Raising a lower bound with dressed operators: 5 electrons in 5 orbitals of the pentadienyl radical

The pentadienyl radical (C₅H₇, SMILES C=C[CH]C=C, with its heavy atoms numbered from the left). Bond lengths in Å: C4–C5 1.35; C4–H10 1.08. We keep 5 electrons in 5 localized ROHF/6-31G orbitals of the doublet, and freeze the other 32. Filled in the mean field: 1 = σ(C4–H10), 2 = π(C4–C5). Half filled: 3 = p(C1) − p(C3) + p(C5). Empty: 4 = π*(C4–C5), 5 = σ*(C4–H10).

Let a_p and b_p remove an up and a down electron from orbital p, and E_pq = a_p†a_q + b_p†b_q. Then H = Σ h_pq E_pq + ½ Σ (pq|rs) (E_pq E_rs − δ_qr E_ps) is defined by these rounded integrals, with h_pq = h_qp and (pq|rs) = (qp|rs) = (rs|pq). Any others are set to zero. That can drop small repulsion integrals, apart from their mean field, which we add to h. With that and the rounding, this H is only a model of the active space. Energies are in millihartree.
h11 = −2326, h22 = −1792, h33 = −1244, h44 = −1487, h55 = −1422, h15 = −173, h23 = −4, h24 = −272, h34 = 65
(11|11) = 690, (11|22) = 369, (11|33) = 236, (11|44) = 402, (11|55) = 646, (22|22) = 414, (22|33) = 282, (22|44) = 428, (22|55) = 369, (33|33) = 343, (33|44) = 296, (33|55) = 236, (44|44) = 465, (44|55) = 405, (55|55) = 653
(12|12) = 18, (14|14) = 26, (15|15) = 160, (23|23) = 60, (24|24) = 109, (25|25) = 12, (34|34) = 62, (45|45) = 20
(11|15) = 4, (11|23) = 3, (11|24) = 118, (11|34) = −9, (22|15) = 75, (22|23) = 36, (22|24) = 38, (22|34) = −39, (33|15) = 32, (33|23) = −39, (33|24) = −11, (33|34) = 41, (44|15) = 92, (44|23) = 33, (44|24) = 48, (44|34) = −38, (55|15) = −4, (55|23) = 4, (55|24) = 117, (55|34) = −9
(12|14) = 21, (12|25) = 13, (12|45) = 16, (14|25) = 15, (14|45) = 20, (15|24) = 40, (15|34) = −3, (23|24) = −30, (23|34) = −57, (24|34) = 26, (25|45) = 15

E₀ is the lowest energy of this finite-basis H for 5 electrons with total spin 1/2. ⟨H⟩ is linear in the moments γ_pq = ⟨E_pq⟩ and Γ(pq|rs) = ⟨E_pq E_rs⟩ − δ_qr γ_ps, the spin-free one- and two-electron reduced density matrices (RDMs). As H is real, we can take the state to be real, with γ_pq = γ_qp and Γ(pq|rs) = Γ(rs|pq) = Γ(qp|sr). Minimizing ⟨H⟩ over all values of the moments that meet a chosen set of necessary conditions is a semidefinite program, and gives a lower bound (the variational 2-RDM method, or bootstrap).

Our operators are the excitations E_pq, the triplet excitations M_pq = √6 b_p†a_q, the singlet pairs S_pq = b_q a_p + b_p a_q, the triplet pairs T_pq = √6 a_q a_p, the hole pairs S† and T†, and c_p = √2 a_p and c†. The square roots only clear fractions. Averaging a state over all directions of its spin leaves γ and Γ unchanged, so we always do so, for trial states too. Then γ and Γ determine the averages of our operators' products. Normal ordering gives
⟨S_pq†S_rs⟩ = Γ(pr|qs) + Γ(ps|qr)
⟨T_pq†T_rs⟩ = Γ(pr|qs) − Γ(ps|qr)
For holes, add 2δ_pq w_rs + 2δ_rs w_pq − δ_ps w_rq − δ_rq w_ps to each Γ(pq|rs), where w = δ − γ.

The N-representability conditions that we impose are:
- Sum rules, two for the number of electrons and one for the total spin: Σ γ_pp = 5, Σ_r Γ(pq|rr) = 4γ_pq and Σ Γ(pq|qp) = −4.
- Box bounds: 0 ≤ γ_pp ≤ 2, 0 ≤ Γ(pp|qq) ≤ 4, and any other γ is within ±1 and Γ within ±2.
- ⟨A†A⟩ ≥ 0 for each single operator A above.
- The square O†O has ⟨O†O⟩ ≥ 0 for every real combination O of the operators in a chosen basis, so that their moment matrix ⟨A†B⟩ is positive semidefinite. It has a block for each type of operator, and the constant 1 counts as type E. Complete blocks give the P (S, T), Q (S†, T†) and G (E, M) conditions.

This H is small enough to diagonalize, so we do that first. To make a trial state, we take the main kets of the exact lowest state, and optimize and round their amplitudes. This trial state, which we don't normalize, gives an upper bound. In its kets, pq creates the singlet pair a_p†b_q† + a_q†b_p†, pp creates a_p†b_p†, and a lone p creates a_p†.
ψ = 100|11 22 3⟩ − 16|11 34 2⟩ − 15|11 44 3⟩ − 9|22 55 3⟩ − 7|11 24 3⟩ + 5|11 33 2⟩ − 4|11 33 4⟩ − 3|11 22 4⟩ + 3|11 44 2⟩ + 2|12 45 3⟩ − |22 44 3⟩ + |34 55 2⟩ + |44 55 3⟩
Its energy is U ≈ −6008.303, and its correlation energy, counted from its first ket, is 48. The orbitals hold 1.98, 1.91, 1.00, 0.08 and 0.02 electrons, each rounded separately. By the gap we mean U minus the lower bound, and by a gain or loss a rise or fall of the lower bound. We also solve with complete blocks beforehand, and use that bound and E₀ to judge our progress and decide when to stop.

We start with these operators in the basis:
Complete blocks: E, M
The bound is then −6021.35.

The solver's cost grows with the size of the moment matrix, so here we add dressed operators: fixed combinations of up to 8 terms, each of which takes only one row. To find candidates, we take the matrix that each block would have if it were complete, as 1 − θ times its value at the minimizer plus θ times its value in ψ. We search it for small submatrices with a negative eigenvalue, and round the lowest eigenvectors of the most promising. There are three ways to use each: imposing only its own square, adding it to the basis as one operator, so that it can mix with the others in its block, and adding each of its terms separately. Each way includes the one before. At each step we try each candidate as one operator, and keep the one that gains most. Afterwards we compare the three ways for the winner and a random sample of the others. Choices are made before rounding, and ties or very near ties are broken arbitrarily. Gains, losses and computed bounds follow from the rounded gaps, so a very small gain or loss shows as zero. Moments, matrix entries, weights and other diagnostics are each rounded from unrounded values, so they can disagree in the last digits, or show as zero when small. Numbers are computed in floating point unless they are called proved. Proved bounds are rounded outwards, and the windows between them come from the printed numbers, as do percentages. By the minimizer we mean the optimal moments, taken near their analytic centre if they aren't unique.

The dual solution is a certificate: it writes ⟨H⟩ as the bound plus nonnegative terms, such as weighted squares. A term's slack is its value in ψ, so the slacks add up to the gap and show where the bound, or ψ, falls short. In a tight certificate, an operator's square can therefore have a large weight only if the operator nearly annihilates ψ. A certificate's split into squares isn't unique, so squares that we quote in different places can come from different splits. If a square averages to −v at the minimizer, forcing it up to zero should raise the bound by about kv²/2, where k is its stiffness. A new operator often gains more than that, since it allows other squares too. One extra solve gives the stiffness of every square: 1/k = gᵀ(∇²Φ)⁻¹g, where g is the gradient of that average with respect to the independent moments, and Φ = −μ Σ log det is the interior-point solver's barrier, summed over the blocks and scalar inequalities, at the central path's point with μ = gap/200.

Step 1. The gap is 13.05. We try 10 candidates, and show 5.
Slack in each block or other part of the certificate, leaving out any that rounds to zero: single operators 0.3, E 5.7, M 7.1.
The minimizer has Γ(23|23) = −0.091 (0.00 in ψ; coefficient 60 in ⟨H⟩, counting every term with this moment), γ22 = 1.91, γ33 = 1.008, Γ(22|22) = 1.89 and Γ(33|33) = 0.02. For O = S33† + 0.7 S22†,
⟨O†O⟩ = [4 − 4γ33 + 2Γ(33|33)] + 0.49[4 − 4γ22 + 2Γ(22|22)] + 2.8Γ(23|23) = 0.008 + 0.069 − 0.255 = −0.178, against 0.057 in ψ.
θ | O | ⟨O†O⟩ | in ψ | k | kv²/2 | gain from its square | as one operator | as separate terms
0.7 | S33 + S44 + 0.2 S22 + 0.2 S23 | −0.40 | 0.012 | 10 | 0.80 | 1.32 | 1.32 | 1.34
0.7 | S44 + 0.9 S33 + 0.2 S22 | −0.34 | 0.037 | 12 | 0.69 | 1.11 | 1.11 | 1.12
0 | S22† + S33† + 0.2 S44† | −0.43 | 0.034 | 7.3 | 0.67 | 0.97 | 0.97 | 0.98
0.7 | S33† + 0.9 S22† + 0.2 S44† − 0.1 S34† | −0.41 | 0.019 | 9.0 | 0.76 | 1.12 | 1.12 | 1.20
0 | S33† + 0.7 S22† | −0.18 | 0.057 | 18 | 0.29 | 0.43 | 0.43 | 0.52
We keep S33 + S44 + 0.2 S22 + 0.2 S23. To see why S33 and S23 go together, note that S33|11 33 2⟩ = −2 S23|11 22 3⟩. These kets have amplitudes 5 and 100 in ψ, so they cancel in S33 + 0.1 S23. Its square averages to 0.0031 in ψ, against 0.015 for S33 alone.

Step 2. The gap is 11.73. We try 11 candidates, and show 6.
Terms with most slack, taking at most one from each block: the square of M14 + 0.65 M25 + 0.31 M12 − 0.11 M41 + … with weight 26 has 2.0; the square of E12 + 0.89 E45 + 0.41 E14 + 0.4 E25 + … with weight 55 has 1.7.
The off-diagonal moments that lower the minimizer's energy most, relative to ψ, are Γ(11|24) = −0.005 (0.030 in ψ; coefficient 236 in ⟨H⟩), Γ(15|15) = −0.21 (−0.17 in ψ; coefficient 160 in ⟨H⟩) and Γ(24|24) = −0.34 (−0.28 in ψ; coefficient 109 in ⟨H⟩).
The minimizer has Γ(23|43) = −0.013 (0.003 in ψ; coefficient −114 in ⟨H⟩), Γ(22|34) = −0.140 (−0.07 in ψ; coefficient −78 in ⟨H⟩), Γ(22|44) = 0.022 (0.041 in ψ), Γ(22|33) = 1.91, Γ(23|32) = −0.93, Γ(23|33) = −0.072, Γ(23|42) = 0.077, Γ(24|42) = −0.022 and Γ(33|33) = 0.021. For O = S24 + 0.7 S33 + 0.2 S23,
⟨O†O⟩ = [Γ(22|44) + Γ(24|42)] + 0.98Γ(33|33) + 0.04[Γ(22|33) + Γ(23|32)] + 2.8Γ(23|43) + 0.4[Γ(22|34) + Γ(23|42)] + 0.56Γ(23|33) = 0.000 + 0.021 + 0.039 − 0.036 − 0.025 − 0.040 = −0.041, against 0.012 in ψ.
θ | O | ⟨O†O⟩ | in ψ | k | kv²/2 | gain from its square | as one operator | as separate terms
0 | S55 + 0.9 S44 + 0.2 S11 + 0.2 S22 | −0.17 | 0.062 | 54 | 0.78 | 1.03 | 1.03 | 1.28
0 | S24 + 0.7 S33 + 0.2 S23 | −0.041 | 0.012 | 1100 | 0.92 | 0.46 | 0.60 | 0.96
0 | S33† + 0.7 S22† | −0.11 | 0.057 | 56 | 0.34 | 0.52 | 0.52 | 0.58
0 | S22† + 0.8 S33† + 0.6 S11† + 0.2 S44† + 0.1 S55† | −0.33 | 0.036 | 6.0 | 0.33 | 0.68 | 0.68 | 3.18
0.7 | S22† + 0.9 S33† + 0.5 S11† + 0.2 S44† − 0.1 S34† + 0.1 S55† | −0.36 | 0.023 | 6.5 | 0.42 | 0.92 | 0.92 | 3.55
0 | T15 + 0.05 T24 | −0.00013 | 0.0023 | 45000 | <0.01 | 0.01 | 0.01 | 0.01
We keep S55 + 0.9 S44 + 0.2 S11 + 0.2 S22. Note that S44|11 44 3⟩ = S22|11 22 3⟩. These kets have amplitudes −15 and 100 in ψ, so they cancel in S44 + 0.15 S22. Its square averages to 0.0038 in ψ, against 0.088 for S44 alone.

Step 3. The gap is 10.70. We try 13 candidates, and show 5.
The minimizer has Γ(12|54) = −0.010 (−0.001 in ψ; coefficient 32 in ⟨H⟩) and Γ(15|51) = 0.0010 (−0.0007 in ψ; coefficient 160 in ⟨H⟩). For A = T15, B = T24 and C = T23,
⟨A†A⟩ = Γ(11|55) − Γ(15|51) = 0
⟨A†B⟩ = Γ(12|54) − Γ(14|52) = −0.0114, ⟨B†B⟩ = Γ(22|44) − Γ(24|42) = 0.050
⟨A†C⟩ = Γ(12|53) − Γ(13|52) = 0.00, ⟨B†C⟩ = Γ(22|34) − Γ(23|42) = −0.21, ⟨C†C⟩ = Γ(22|33) − Γ(23|32) = 2.83
So O = A + 0.3B + 0.02C has ⟨O†O⟩ = −0.0037, against 0.0085 in ψ.
θ | O | ⟨O†O⟩ | in ψ | k | kv²/2 | gain from its square | as one operator | as separate terms
0 | S24 + S55 + 0.1 S11 | −0.062 | 0.0038 | 130 | 0.25 | 0.18 | 0.32 | 1.37
0.7 | S55 + 0.9 S24 + 0.1 S11 | −0.055 | 0.0032 | 160 | 0.24 | 0.18 | 0.30 | 1.37
0.7 | S22† + S33† + 0.2 S44† | −0.26 | 0.034 | 30 | 1.0 | 1.16 | 1.16 | 1.18
0 | S22† + S33† − 0.2 S34† + 0.2 S44† | −0.29 | 0.013 | 35 | 1.5 | 1.49 | 1.49 | 1.51
0 | T15 + 0.3 T24 + 0.02 T23 | −0.0037 | 0.0085 | 9200 | 0.06 | 0.08 | 0.08 | 0.13
We keep S22† + S33† − 0.2 S34† + 0.2 S44†. Note that S22†|11 44 3⟩ = S44†|11 22 3⟩. These kets have amplitudes −15 and 100 in ψ, so they cancel in S22† + 0.15 S44†. Its square averages to 0.0062 in ψ, against 0.090 for S22† alone.

Step 4. The gap is 9.21. We try 14 candidates, and show 5.
The minimizer has Γ(14|14) = −0.15 (−0.02 in ψ; coefficient 26 in ⟨H⟩). For A = S11†, B = S44† and C = S55†,
⟨A†A⟩ = 4 − 4γ11 + 2Γ(11|11) = 0.044
⟨A†B⟩ = 2Γ(14|14) = −0.30, ⟨B†B⟩ = 4 − 4γ44 + 2Γ(44|44) = 3.80
⟨A†C⟩ = 2Γ(15|15) = −0.40, ⟨B†C⟩ = 2Γ(45|45) = 0.04, ⟨C†C⟩ = 4 − 4γ55 + 2Γ(55|55) = 3.95
So O = A + 0.1B + 0.1C has ⟨O†O⟩ = −0.018, against 0.032 in ψ.
θ | O | ⟨O†O⟩ | in ψ | k | kv²/2 | gain from its square | as one operator | as separate terms
0 | S24 + 0.06 S23 | −0.0033 | 0.0024 | 18000 | 0.10 | 0.13 | 0.59 | 0.62
0 | S11† + 0.7 S22† + 0.2 S44† + 0.1 S55† | −0.082 | 0.032 | 130 | 0.44 | 0.52 | 0.52 | 1.06
0.7 | S11† + 0.8 S22† + 0.4 S24† + 0.16 S44† − 0.1 S34† + 0.1 S55† | −0.10 | 0.004 | 97 | 0.49 | 0.51 | 0.51 | 1.63
0 | S11† + 0.1 S44† + 0.1 S55† | −0.018 | 0.032 | 1700 | 0.28 | 0.26 | 0.27 | 0.84
0 | T15 + 0.3 T24 + 0.02 T23 | −0.0034 | 0.0085 | 9000 | 0.05 | 0.06 | 0.06 | 0.11
We keep S24 + 0.06 S23. Note that S24|11 22 4⟩ = S23|11 22 3⟩. These kets have amplitudes −3 and 100 in ψ, so they cancel in S24 + 0.03 S23. Its square averages to 0.0018 in ψ, against 0.0031 for S24 alone.

Step 5. The gap is 8.62. We try 14 candidates, and show 5.
Terms with most slack: the square of E45 + 0.56 E14 + 0.39 E21 + 0.32 E12 + … with weight 73 has 1.8; the square of S24 + 0.95 S44 + 0.91 S55 + 0.21 S22 + … with weight 14 has 0.8; the square of M24 + 0.23 M44 + 0.22 M55 + 0.2 M15 + … with weight 58 has 0.6.
Off the diagonal, the energy is lowered most by Γ(15|24) = −0.08 (−0.04 in ψ; coefficient 80 in ⟨H⟩), Γ(14|14) = −0.15 (−0.02 in ψ; coefficient 26 in ⟨H⟩), Γ(24|24) = −0.309 (−0.280 in ψ; coefficient 109 in ⟨H⟩) and Γ(15|15) = −0.192 (−0.175 in ψ; coefficient 160 in ⟨H⟩).
The minimizer has γ55 = 0.021 (0.017 in ψ) and Γ(12|54) = −0.011 (−0.001 in ψ; coefficient 32 in ⟨H⟩). For A = T15† and B = T24†,
⟨A†A⟩ = 6 − 3γ11 − 3γ55 + Γ(11|55) − Γ(15|51) = 0.0020
⟨A†B⟩ = Γ(12|54) − Γ(14|52) = −0.0147, ⟨B†B⟩ = 6 − 3γ22 − 3γ44 + Γ(22|44) − Γ(24|42) = 0.050
So O = A + 0.3B has ⟨O†O⟩ = −0.0023, against 0.010 in ψ.
θ | O | ⟨O†O⟩ | in ψ | k | kv²/2 | gain from its square | as one operator | as separate terms
0 | S24 + 0.9 S15 | −0.012 | 0.0030 | 2100 | 0.15 | 0.19 | 0.27 | 0.29
0 | S33 − S55 + 0.2 S23 + 0.2 S44 − 0.1 S11 | −0.051 | 0.014 | 93 | 0.12 | 0.11 | 0.18 | 0.38
0.7 | S11† + 0.8 S22† + 0.4 S24† + 0.16 S44† − 0.1 S34† + 0.1 S55† | −0.077 | 0.0038 | 100 | 0.30 | 0.43 | 0.43 | 1.41
0 | T15† + 0.4 T24† − 0.1 T23† − 0.02 T34† | −0.0046 | 0.013 | 3100 | 0.03 | 0.04 | 0.04 | 0.06
0 | T15† + 0.3 T24† | −0.0023 | 0.010 | 4600 | 0.01 | 0.02 | 0.02 | 0.03
We keep S11† + 0.8 S22† + 0.4 S24† + 0.16 S44† − 0.1 S34† + 0.1 S55†. Note that S11†|22 55 3⟩ = S55†|11 22 3⟩. These kets have amplitudes −9 and 100 in ψ, so they cancel in S11† + 0.09 S55†. Its square averages to 0.00083 in ψ, against 0.032 for S11† alone.

Step 6. The gap is 8.19. We try 14 candidates, and show 4.
The minimizer has γ55 = 0.022 (0.017 in ψ) and Γ(12|54) = −0.015 (−0.001 in ψ; coefficient 32 in ⟨H⟩). For A = T15†, B = T24† and C = T23†,
⟨A†A⟩ = 6 − 3γ11 − 3γ55 + Γ(11|55) − Γ(15|51) = 0.001
⟨A†B⟩ = Γ(12|54) − Γ(14|52) = −0.019, ⟨B†B⟩ = 6 − 3γ22 − 3γ44 + Γ(22|44) − Γ(24|42) = 0.054
⟨A†C⟩ = Γ(12|53) − Γ(13|52) = 0.001, ⟨B†C⟩ = −3γ34 + Γ(22|34) − Γ(23|42) = 0.044, ⟨C†C⟩ = 6 − 3γ22 − 3γ33 + Γ(22|33) − Γ(23|32) = 0.08
So O = A + 0.5B − 0.2C has ⟨O†O⟩ = −0.011, against 0.018 in ψ.
θ | O | ⟨O†O⟩ | in ψ | k | kv²/2 | gain from its square | as one operator | as separate terms
0.7 | S55 − 0.5 S33 + 0.5 S34 − 0.2 S23 + 0.1 S11 | −0.049 | 0.0071 | 100 | 0.12 | 0.10 | 0.17 | 0.40
0 | S11† − S23† + 0.3 S34† + 0.1 S55† | −0.051 | 0.012 | 43 | 0.06 | 0.06 | 0.07 | 0.20
0.7 | S24† + 0.7 S15† − 0.3 S23† | −0.023 | 0.0013 | 2900 | 0.77 | 0.73 | 0.80 | 0.95
0 | T15† + 0.5 T24† − 0.2 T23† | −0.011 | 0.018 | 2700 | 0.16 | 0.23 | 0.23 | 0.29
We keep S24† + 0.7 S15† − 0.3 S23†. Since S15† puts an electron into the nearly full σ(C4–H10), it nearly annihilates ψ, and its square averages to only 0.0009 there.

Step 7. The gap is 7.39. We try 9 candidates, and show 4.
The minimizer has Γ(22|44) = 0.022 (0.041 in ψ) and Γ(12|54) = −0.010 (−0.001 in ψ; coefficient 32 in ⟨H⟩). For A = S24 and B = S15,
⟨A†A⟩ = Γ(22|44) + Γ(24|42) = 0.001
⟨A†B⟩ = Γ(12|54) + Γ(14|52) = −0.0066, ⟨B†B⟩ = Γ(11|55) + Γ(15|51) = 0.002
So O = A + 0.9B has ⟨O†O⟩ = −0.0093, against 0.0030 in ψ.
θ | O | ⟨O†O⟩ | in ψ | k | kv²/2 | gain from its square | as one operator | as separate terms
0 | S24 + 0.9 S15 | −0.0093 | 0.0030 | 3600 | 0.16 | 0.14 | 0.27 | 0.29
0 | S33 − 0.9 S55 + 0.6 S34 | −0.045 | 0.029 | 56 | 0.06 | 0.06 | 0.19 | 0.28
0 | S11† + 0.1 S55† + 0.07 S44† | −0.012 | 0.015 | 2900 | 0.21 | 0.22 | 0.36 | 0.49
0 | T15† + 0.2 T24† | −0.0019 | 0.0057 | 8200 | 0.01 | 0.04 | 0.04 | 0.04
We keep S11† + 0.1 S55† + 0.07 S44†. Since S11† puts an electron into the nearly full σ(C4–H10), it nearly annihilates ψ, and its square averages to only 0.032 there.

With 7 dressed operators, the bound is −6015.33 and the gap is 7.03. We stop here, because the gap meets our target of 7.03. We did try 11 more candidates, which would have gained up to 0.19, but we leave them out. The operators' squares alone would leave a gap of 7.92, and their separate terms (16 operators) would leave 6.21.
For comparison, a greedy search with up to 7 plain operators, which also adds many operators at once and prunes them, picks these, with the gap after each: S11†, S22†, S24†, S33†, S34†, S44† and S55† → 8.38.

Completing every block, which gives all of P, Q and G, would leave a gap of 6.01. Adding the T1 and T2 conditions as well, ⟨O†O + OO†⟩ ≥ 0 for every cubic O, would leave 1.046.

The sum-of-squares certificate for the conditions that we chose, rounded to rational numbers and verified in exact arithmetic, proves E₀ ≥ −6015.33. These are some of its main squares:
weight | operator | slack
449 | E15 + 0.1 E44 + 0.1 E24 − 0.15 + … | 0.9
317 | E55 + 0.99 E11 + 0.33 E44 − 2.64 + … | 0.1
85 | M15 + 0.16 M11 + 0.15 M55 − 0.1 M44 + … | 0.4
79 | E34 − 0.95 E23 − 0.71 E22 + 1.4 + … | 0.9
74 | M24 + 0.15 M33 − 0.15 M42 − 0.11 M11 + … | 0.6
25 | E44 + E22 + 0.5 E24 − 2.05 + … | 0.1

With the trial state, we have proved −6015.33 ≤ E₀ ≤ −6008.30, a window of 7.03, or 15% of ψ's correlation energy. Our earlier diagonalization gave E₀ ≈ −6009.15, so the lower bound is off by 6.18 and the upper by 0.85.